Exactly solvable pieces for the SU(3) Heisenberg model on a planar tiling (3³; 3⁶; 3⁸), J = (1, 3/4, 1)

SU(3) spins, each with three colours, sit on an infinite planar tiling with the polygons (3³; 3⁶; 3⁸) around its vertices. Its 2D cell has six sites (A1 to A3, B, C1, C2), and A2(1,−1) is A2 shifted by (1,−1) cells. Each cell's 18 bonds form three symmetry classes:
class 1, J₁ = 1: A1–A2, A1–A2(1,−1), A1–A3, A1–A3(0,−1), A2–A3, A2–A3(−1,0) (making a connected net)
class 2, J₂ = 3/4: A1–C1(0,−1), A1–C2, A2–C1(−1,0), A2–C2, A3–C1, A3–C2 (making a connected net)
class 3, J₃ = 1: A1–B, A1–B(1,0), A2–B, A2–B(0,1), A3–B(1,0), A3–B(0,1) (making a connected net)
H = Σ J Pᵢⱼ counts each bond once, and Pᵢⱼ swaps two sites' colours. Bound the ground-state energy per site, e.

Decimal bounds are rounded outwards (lower ones down, upper ones up). Gaps and percentages come from the printed numbers.

Let pₖ be the mean of ⟨P⟩ over class k. The classes have 1, 1 and 1 bonds per site, so e = p₁ + (3/4)p₂ + p₃. An operator inequality on a small piece, averaged over its symmetry copies, constrains p₁, p₂ and p₃ in any state. Minimizing e under such constraints gives a lower bound. A piece's sites are numbered as listed. The sum C of all swaps within a set equals Σ (column − row) over the boxes of its Young diagram, which has at most three rows, and subsets' diagrams combine by the Littlewood–Richardson rule. Diagrams are given by row lengths, in the order of the C terms.

Single bonds allow −1 ≤ p₁, p₂, p₃ ≤ 1, so e ≥ −11/4, with the optimum p = (−1, −1, −1).

Stars.
(a) On the three-arm star {C1, A3, A1(0,1), A2(1,0)}, P₁₂+P₁₃+P₁₄ = C(1…4) − C(2…4) has minimum −2, at [2,1,1] [2,1] (C = −2, 0), and next −1, at [3,1] [3] (C = 2, 3). Its three bonds of class 2 give 3p₂ ≥ −2, which the last optimum's −3 violates.
(b) On the six-arm star {B, A1, A2, A1(−1,0), A2(0,−1), A3(−1,0), A3(0,−1)}, P₁₂+P₁₃+P₁₄+P₁₅+P₁₆+P₁₇ = C(1…7) − C(2…7) has minimum −2, at [3,3,1] [3,3] (C = 1, 3), [4,2,1] [4,2] (C = 3, 5) and [5,1,1] [5,1] (C = 7, 9), and next −1. Its six bonds of class 3 give 6p₃ ≥ −2, which the last optimum's −6 violates.
(c) On the eight-arm star {A1, A2, A3, B, C2, A3(0,−1), B(1,0), C1(0,−1), A2(1,−1)}, P₁₂+P₁₃+P₁₄+P₁₅+P₁₆+P₁₇+P₁₈+P₁₉ = C(1…9) − C(2…9) has minimum −2, at [4,4,1] [4,4] (C = 6, 8), [5,3,1] [5,3] (C = 8, 10), [6,2,1] [6,2] (C = 12, 14) and others, and next −1. Its bonds 1–2, 1–3, 1–6, 1–9 (class 1), 1–5, 1–8 (class 2) and 1–4, 1–7 (class 3) give 4p₁ + 2p₂ + 2p₃ ≥ −2, which the last optimum's −8 violates.
By (a), (b) and (c), e = (1/12)(3p₂) + (1/12)(6p₃) + (1/4)(4p₁ + 2p₂ + 2p₃) ≥ −1/6 − 1/6 − 1/2 = −5/6, now at p = (0, −2/3, −1/3).

Simplices gain nothing, as p = (0, −2/3, −1/3) still satisfies all 4 inequalities kept for these pieces, which aren't listed here.

Complete multipartite pieces gain nothing, as p = (0, −2/3, −1/3) still satisfies all 4 inequalities kept for these pieces, which aren't listed here.

Pieces with weighted inner bonds.
(d) On the 7-site piece {A1, A2, A3, C2, A3(0,−1), C1(0,−1), A2(1,−1)}, 3(P₁₂+P₁₃+P₁₄+P₁₅+P₁₆+P₁₇) + P₂₃+P₂₄+P₃₄+P₅₆+P₅₇+P₆₇ = 3C(1…7) − 3C(2…7) + C(5…7) + C(2…4) has minimum −6, at [3,2,2] [3,2,1] [2,1] [1³] (C = −1, 0, 0, −3), [3,3,1] [3,3] [2,1] [2,1] (C = 1, 3, 0, 0) and [4,2,1] [4,2] [2,1] [2,1] (C = 3, 5, 0, 0), up to swapping like groups of sites, and next −3. Its six class-1 and six class-2 bonds, counted with their weights, give 14p₁ + 10p₂ ≥ −6, which the last optimum's −20/3 violates.
(e) On the 9-site piece {A1, B, B(1,0), C2, A2, A3, C1(0,−1), A3(0,−1), A2(1,−1)}, P₁₂+P₁₃+P₁₄+P₁₅+P₁₆+P₁₇+P₁₈+P₁₉+P₄₅+P₄₆+P₇₈+P₇₉ = C(1…9) − C(2…9) + C(7…9) − C(8,9) + C(4…6) − C(5,6) has minimum −4, at [3³] [3,3,2] [1³] [1,1] [1³] [1,1] (C = 0, 0, −3, −1, −3, −1), [4,3,2] [4,3,1] [2,1] [2] [1³] [1,1] (C = 3, 4, 0, 1, −3, −1), [5,2,2] [5,2,1] [2,1] [2] [1³] [1,1] (C = 6, 7, 0, 1, −3, −1) and others, and next −3. Its four class-1, six class-2 and two class-3 bonds give 4p₁ + 6p₂ + 2p₃ ≥ −4, which the last optimum's −14/3 violates.
By (b), (d) and (e), e = (43/264)(6p₃) + (3/44)(14p₁ + 10p₂) + (1/88)(4p₁ + 6p₂ + 2p₃) ≥ −43/132 − 9/22 − 1/22 = −103/132, now at p = (−2/33, −17/33, −1/3).

Trial states give upper bounds.
A group of n sites, antisymmetrized in n colours, has P = −1 inside. Between groups of n and m sites with s colours in common, ⟨P⟩ = s/(nm).
Colour {A1, A2, B} with 1,2,3 and {A3, C1, C2} with 1,2,3, and repeat in every cell. Then p₁ = (−1 + 5 × 1/3)/6 = 1/9, p₂ = (2 × (−1) + 4 × 1/3)/6 = −1/9 and p₃ = (2 × (−1) + 4 × 1/3)/6 = −1/9, so e ≤ −1/12 < −0.0833.
Random colours have e = 11/12, and the trial state gains 1 on that.

Each row keeps the pieces above it, except in the last column. Gaps run from the exact fractions above to the −1/12 of the trial state, relative to that gain.
pieces added | inequalities kept for these pieces (the strongest for each left side) | e ≥ | gap | e ≥ from these and single bonds
single bonds | 6 | −2.7500 | 267% | −2.7500
stars | 18 | −0.8334 | 75% | −0.8334
simplices | 4 | −0.8334 | 75% | −1.7500
complete multipartite pieces | 4 | −0.8334 | 75% | −1.3750
pieces with weighted inner bonds | 99 | −0.7804 | 70% | −0.8889
The last column also rests on:
  3p₁ + 3p₂ ≥ −2, from equal weights on the tetrahedron {A1, A2, A3, C2}
  2p₁ + 2p₃ ≥ −2, from equal weights on the square {A1, A2, A3, B} (opposite corners first)
  2p₁ + 2p₂ ≥ −2, from equal weights on the square {A1, A2, A3, C2} (opposite corners first)
  2p₂ + 2p₃ ≥ −2, from equal weights on the square {A1, A2, B, C2} (opposite corners first)
  4p₁ + 2p₂ + 6p₃ ≥ −4, from weights 1 (1–2, 1–3, 1–4, 1–5, 1–6, 1–7, 1–8, 1–9, 4–5, 4–6, 7–8, 7–9) on the 9-site piece {A1, C2, C1(0,−1), B, A2, A3(0,−1), B(1,0), A3, A2(1,−1)}
  for simplices, e = (1/4)p₁ + p₃ + (1/4)(3p₁ + 3p₂) ≥ −1/4 − 1 − 1/2 = −7/4
  for complete multipartite pieces, e = (5/16)(2p₁ + 2p₃) + (3/16)(2p₁ + 2p₂) + (3/16)(2p₂ + 2p₃) ≥ −5/8 − 3/8 − 3/8 = −11/8
  for pieces with weighted inner bonds, e = (1/72)(14p₁ + 10p₂) + (5/96)(4p₁ + 6p₂ + 2p₃) + (43/288)(4p₁ + 2p₂ + 6p₃) ≥ −1/12 − 5/24 − 43/72 = −8/9
Of the inequalities kept in all rows together, 115 aren't printed above, as no bound in the table needs them.

So −0.7804 ≤ e ≤ −0.0833. The trial state leaves slack 4/3 in (b), 58/9 in (d) and 32/9 in (e). Multiplied by 43/264, 3/44 and 1/88, that is 31%, 63% and 6% of the gap of 23/33. With e ≤ −1/12, single bonds and the lettered inequalities force p₁ ≤ 0.750; p₂ ≥ −0.667; −0.334 ≤ p₃ ≤ 0.370.

With unweighted pieces alone, the bound depends on the number of colours as follows:
colours | inequalities that decide | e ≥
2 | p₁ + 2p₂ ≥ 0 (triangle); p₁ + 2p₃ ≥ 0 (triangle); 3p₁ ≥ 0 (triangle) | 0
3 | 3p₂ ≥ −2 (three-arm star); 6p₃ ≥ −2 (six-arm star); 4p₁ + 2p₂ + 2p₃ ≥ −2 (eight-arm star) | −5/6
4 | p₂ ≥ −1 (bond); 6p₃ ≥ −3 (six-arm star); 4p₁ + 2p₂ + 2p₃ ≥ −3 (eight-arm star) | −5/4
5 | p₂ ≥ −1 (bond); 6p₃ ≥ −4 (six-arm star); 4p₁ + 2p₂ + 2p₃ ≥ −4 (eight-arm star) | −19/12
6 | p₂ ≥ −1 (bond); 6p₃ ≥ −5 (six-arm star); 4p₁ + 2p₂ + 2p₃ ≥ −5 (eight-arm star) | −23/12
8 | p₂ ≥ −1 (bond); p₃ ≥ −1 (bond); 4p₁ + 2p₂ + 2p₃ ≥ −7 (eight-arm star) | −5/2